Two-sided bounds on the ionization energies of germane

Germane, GeH₄, is a regular tetrahedron with twofold axes x, y and z. It has Ge–H = 1.54 Å. Ĥ is the Coulomb Hamiltonian of 8 electrons (28 more are frozen) in 8 orbitals: 4a₁² 4t₂⁶ of Hartree–Fock (RHF) in cc-pVDZ, and the 4 virtual combinations closest to the STO-3G space. Its rounded integrals define a finite-basis problem, not the continuum one. Energies are in eV, with totals counted from E(RHF) = −2077.643 Eh. The Fock levels are 4a₁ −20.07 (59% on Ge), 4t₂ −12.81 (60% on H), 5a₁ 10.45 (60% on H) and 5t₂ 11.72 (61% on Ge). Percentages are uncertified weights of orbitals on sets of like atoms and, below, of vectors in excitations i → a of the RHF determinant (only the largest are listed).

ψ is the lowest of 468 ¹A states (in D₂). Bound the vertical ionization energies I₁ ≤ I₂ ≤ …, counted within each symmetry, to ²B₃ and ²A states of GeH₄⁺ in the same orbitals, with trial spaces of up to n + 1 holes and n particles (1h, 2h1p, …) and sharp floors under higher levels. Bounds are rounded outwards. Widths are taken from the printed bounds; other table entries, intermediate steps and diagnostics use unrounded values.

As exceptions, the intervals for I + ε and comparisons between bounds come from the printed numbers. In the tables, the Ritz value θ₁ is an upper bound, and so is rounded up.

A converged Temple bound fixes ψ's energy at −1.4560. Counted from there, Ritz values θ_j are upper bounds on I_j. Let W be the Gram matrix of their residuals, with W₁₁ = σ₁². Let β_m be level m + 1, rounded down after an untimed diagonalization and proved by a Cholesky factorization, so that I_(m+1) ≥ β_m. If θ_m < β_m, the eigenvalues of the m×m matrix θ_j δ_jk − W_jk/√((β_m − θ_j)(β_m − θ_k)) are lower bounds on I₁ to I_m (Lehmann; Temple for m = 1).

²B₃ has 588 states, beginning with 92% 4t₂ hole, 72% 4t₂² → 5t₂, 66% 4t₂² → 5t₂ and 48% 4t₂² → 5t₂, and β₁ = 23.75, β₂ = 24.71 and β₃ = 26.85. The bare 4t₂ hole has θ = 12.815 + 1.456, and 32% of its variance is from 2h1p terms; its largest part is 23% 4t₂³ → 5t₂². At 4h3p, θ₁ = 12.283, θ₂ = 23.802, W₁₁ = 1.317, W₂₂ = 2.416 and |W₁₂| = 0.03277. Temple gives I₁ ≥ 12.283 − 1.317/(23.75 − 12.283) ≈ 12.16. For m = 2 the diagonal is 12.283 − 1.317/12.427 = 12.18 and 23.802 − 2.416/0.908 = 21.14, and the coupling 0.03277/√(12.427×0.908) = 0.00976, so I₁ ≥ 12.17 and I₂ ≥ 21.14.
space | size | ms | θ₁ | σ₁ | I₁ ≥ (m = 1) | I₁ ≥ (m = 2) | I₁ ≥ (m = 3) | I₂ without β₁
1h | 1 | 0.9 | 14.28 | 7.24 | 8.73 | – | – | –
2h1p | 17 | 2 | 13.35 | 5.94 | 9.95 | – | −88.56 | [−5.08, 25.47]
3h2p | 103 | 3 | 12.35 | 2.06 | 11.97 | −109 | 10.44 | [12.04, 24.52]
4h3p | 294 | 9 | 12.283 | 1.15 | 12.167 | 12.176 | 12.192 | [23.00, 23.81]
5h4p | 485 | 25 | 12.2628 | 0.248 | 12.2574 | 12.2578 | 12.2585 | [23.60, 23.77]
6h5p | 571 | 35 | 12.2622 | 0.0974 | 12.2612 | 12.2613 | 12.2614 | [23.7522, 23.7559]
At 4h3p, m = 3 is 1.3 times as tight as Temple. At 3h2p, m = 2 is 320 times looser than Temple.

²A has 588 states, beginning with 81% 4a₁ hole, 60% 4t₂² → 5a₁, 60% 4t₂² → 5a₁ and 84% 4t₂² → 5t₂, and β₁ = 23.54 and β₃ = 26.88. The bare 4a₁ hole has θ = 20.069 + 1.456, and 28% of its variance is from 2h1p terms; its largest part is 35% 4a₁ 4t₂² → 5t₂². At 2h1p, Temple gives I₁ ≥ 19.949 − 5.857²/(23.54 − 19.949) ≈ 10.39.
space | size | ms | θ₁ | σ₁ | I₁ ≥ (m = 1) | I₁ ≥ (m = 3)
1h | 1 | 1 | 21.53 | 7.19 | −4.14 | –
2h1p | 17 | 2 | 19.95 | 5.86 | 10.39 | 3.03
3h2p | 103 | 3 | 18.95 | 2.66 | 17.40 | 16.01
4h3p | 294 | 8 | 18.80 | 1.24 | 18.47 | 18.60
5h4p | 485 | 25 | 18.773 | 0.365 | 18.744 | 18.756
6h5p | 571 | 34 | 18.7713 | 0.108 | 18.7688 | 18.7698
At 5h4p, m = 3 is 1.7 times as tight as Temple. At 3h2p, m = 3 is 1.9 times looser than Temple.

The best bounds, including those from β, compare with Koopmans' theorem (ε is the Fock level, as rounded) as follows, for the distinct tabulated levels enclosed to within 2 eV:
state | largest part | I | width/I | Koopmans' −ε | I + ε
1 ²B₃ | 92% 4t₂ hole | [12.2614, 12.2622] | 0.0065% | 12.81 | [−0.5486, −0.5478]
1 ²A | 81% 4a₁ hole | [18.7698, 18.7713] | 0.0080% | 20.07 | [−1.3002, −1.2987]
2 ²B₃ | 72% 4t₂² → 5t₂ | [23.7522, 23.7559] | 0.016% | – | –